Ground-state bootstrap of a double well coupled to three harmonic modes

On the whole of ℝ⁴, with ħ = 1, H = ½(p_x² + p_y² + p_z² + p_w²) + V and
  V = 0.25(x² − 2)² + 2y² + x²y² + 3z² + 0.5x²z² + 2(w − x²)².
Bound the ground energy E₀ on both sides.

Bounds, including derived ones, are rounded outwards (lower ones down, upper ones up). Widths and growth factors come from the printed numbers, and keep two significant digits.

Expanded, V = 2.25x⁴ + x²y² + 0.5x²z² − 4x²w − x² + 2y² + 3z² + 2w² + 1. The ground state is invariant under z → −z, y → −y and x → −x. The partial derivatives of V are
  V_x = 9x³ + 2xy² + xz² − 8xw − 2x
  V_y = 2x²y + 4y
  V_z = x²z + 6z
  V_w = −4x² + 4w
Stationarity, ⟨[H, O]⟩ = 0, gives
  O = xp_x: ⟨p_x²⟩ = 9⟨x⁴⟩ + 2⟨x²y²⟩ + ⟨x²z²⟩ − 8⟨x²w⟩ − 2⟨x²⟩
  O = yp_y: ⟨p_y²⟩ = 2⟨x²y²⟩ + 4⟨y²⟩
  O = zp_z: ⟨p_z²⟩ = ⟨x²z²⟩ + 6⟨z²⟩
  O = wp_w: ⟨p_w²⟩ = −4⟨x²w⟩ + 4⟨w²⟩
  O = p_w: −4⟨x²⟩ + 4⟨w⟩ = 0
So E₀ = ⟨ε⟩, with ε = 6.75x⁴ + 3x²y² + 1.5x²z² − 10x²w − 2x² + 4y² + 6z² + 4w² + 1.

Every state has ⟨O†O⟩ ≥ 0, and the ground state also has ⟨O†[H, O]⟩ ≥ 0, as O cannot lower its energy. For O = ∂_x + W, with a polynomial W, these are ⟨P⟩ ≥ 0 and ⟨N⟩ ≥ 0, where
  P = xV_x + W² − W_x, N = ½V_xx − 2WV_x + 0.5|∇W|², and likewise in the other variables.

From below:
  O = ∂_x + 0.2x: P₁ = 9x⁴ + 2x²y² + x²z² − 8x²w − 1.96x² − 0.2
  O = ∂_y + 2y: P₂ = 2x²y² + 8y² − 2
  O = ∂_z + 2.4z: P₃ = x²z² + 11.76z² − 2.4
  O = ∂_w + 2w − 2x²: P₄ = 4x⁴ − 12x²w + 8w² − 2
  ε − 0.5P₁ − 0.5P₂ − 0.5P₃ − 0.5P₄ = 0.25x⁴ + x²y² + 0.5x²z² − 1.02x² + 0.12z² + 4.3
This equals 3.2 + x²y² + 0.12z² + 0.5x²z² + vᵀGv, where the positive pivots of G's Gaussian elimination show that it is a sum of squares:
  v = (x², 1), G = [0.25, −0.51; −0.51, 1.1], pivots ≈ 0.25, 0.060
Hence E₀ ≥ 3.2.

From above:
  O = ∂_x + 8x: N₅ = −144x⁴ − 32x²y² − 16x²z² + 128x²w + 45.5x² + y² + 0.5z² − 4w + 31
  O = ∂_y + 3.3y: N₆ = −13.2x²y² + x² − 26.4y² + 7.445
  O = ∂_z + 3.1z: N₇ = −6.2x²z² + 0.5x² − 37.2z² + 7.805
  O = ∂_w + 2w + 0.1x²: N₈ = 0.8x⁴ + 15.2x²w + 0.02x² − 16w² + 4
  −ε − 0.0498N₅ − 0.154N₆ − 0.163N₇ − 0.255N₈ + 0.016V_w = 0.2172x⁴ + 0.6264x²y² + 0.3074x²z² − 0.2504x²w − 0.5705x² + 0.0158y² + 0.0387z² + 0.08w² + 0.2632w − 5.982545
This equals −6.55 + 0.0158y² + 0.6264x²y² + 0.0387z² + 0.3074x²z² + vᵀGv:
  v = (w, x², 1), G = [0.08, −0.1252, 0.1316; −0.1252, 0.2172, −0.28525; 0.1316, −0.28525, 0.567455], pivots ≈ 0.080, 0.021, 0.055
Hence E₀ ≤ 6.55.

Give weight 1 to x, y and z and weight 2 to w and each momentum. Both conditions, for all O up to a total weight, and stationarity, for products of two such O, form a semidefinite program in the moments. Its least and greatest ⟨H⟩ bound E₀, and its duals are checked exactly. The width between the bounds is relative to the zero-point energy, E₀ − min V ≈ 4.68.

constraints | free moments | lower | upper | width | seconds
⟨V⟩ with position moments only | 14 | 0 | none | — | 0.1
weight 2, without ⟨O†[H, O]⟩ ≥ 0 | 13 | 3.28 | none | — | 0.2
weight 2 (15 operators) | 13 | 3.28 | 6.44 | 0.68 | 0.3
weight 3 (40 operators) | 41 | 4.672 | 4.854 | 0.039 | 0.6
weight 4 (100 operators) | 96 | 4.68255 | 4.6847 | 4.6×10⁻⁴ | 5
weight 5 (216 operators) | 229 | 4.682972 | 4.683014 | 9.0×10⁻⁶ | 78

Trial states give E₀ ≤ 4.81 (Hartree product) and E₀ ≤ 4.682988 (26 oscillator states a variable). The bootstrap's upper bound passes the first at weight 4.

With constraints left out at weight 4, each bound's distance from the opposite end of the best interval, [4.682972, 4.682988], grows by the factor in brackets:

restriction | lower | upper
momenta appear in no product | 4.611 (×160) | 5.78 (×630)
no O above weight 2 mixes variables | 4.620 (×140) | 5.09 (×240)
⟨O†O⟩ only to weight 3 | 4.6779 (×12) | 4.6924 (×5.5)
no O of weight 4 acts on x | 4.6732 (×22) | 4.82 (×79)
no O of weight 4 acts on z | 4.68220 (×1.8) | 4.6908 (×4.5)

The same constraints bound other means. The further columns are uncertified.

mean of | certified at weight 4 | a loose optimum at weight 2, without ⟨O†[H, O]⟩ ≥ 0 | Hartree product state
w | [0.3897, 0.3926] | 2.06 | 0.30
x² | [0.3897, 0.3926] | 2.06 | 0.30
y² | [0.23013, 0.23032] | 0.25 | 0.23
z² | [0.19797, 0.19803] | 0.20 | 0.20
w² | [0.4741, 0.4759] | 4.49 | 0.34
x²y² | [0.08387, 0.08459] | 0 within 10⁻⁴ | 0.070
z²w² | [0.09230, 0.09264] | not fixed | 0.068
y²w² | [0.10484, 0.10525] | not fixed | 0.079
x⁴ | [0.3841, 0.3863] | 4.24 | 0.23

The covariance of x² and y² is in [−0.0066, −0.0050], so they are anticorrelated. The variance of x is at least 0.389, so the dipole sum rule makes its polarizability at least 4 × 0.389² ≥ 0.605. The harmonic approximation min V + ½Σω, with min V ≈ 0 and ω ≈ 0.64, 2.83, 2.83, 6.29, gives 6.295, which is provably too high.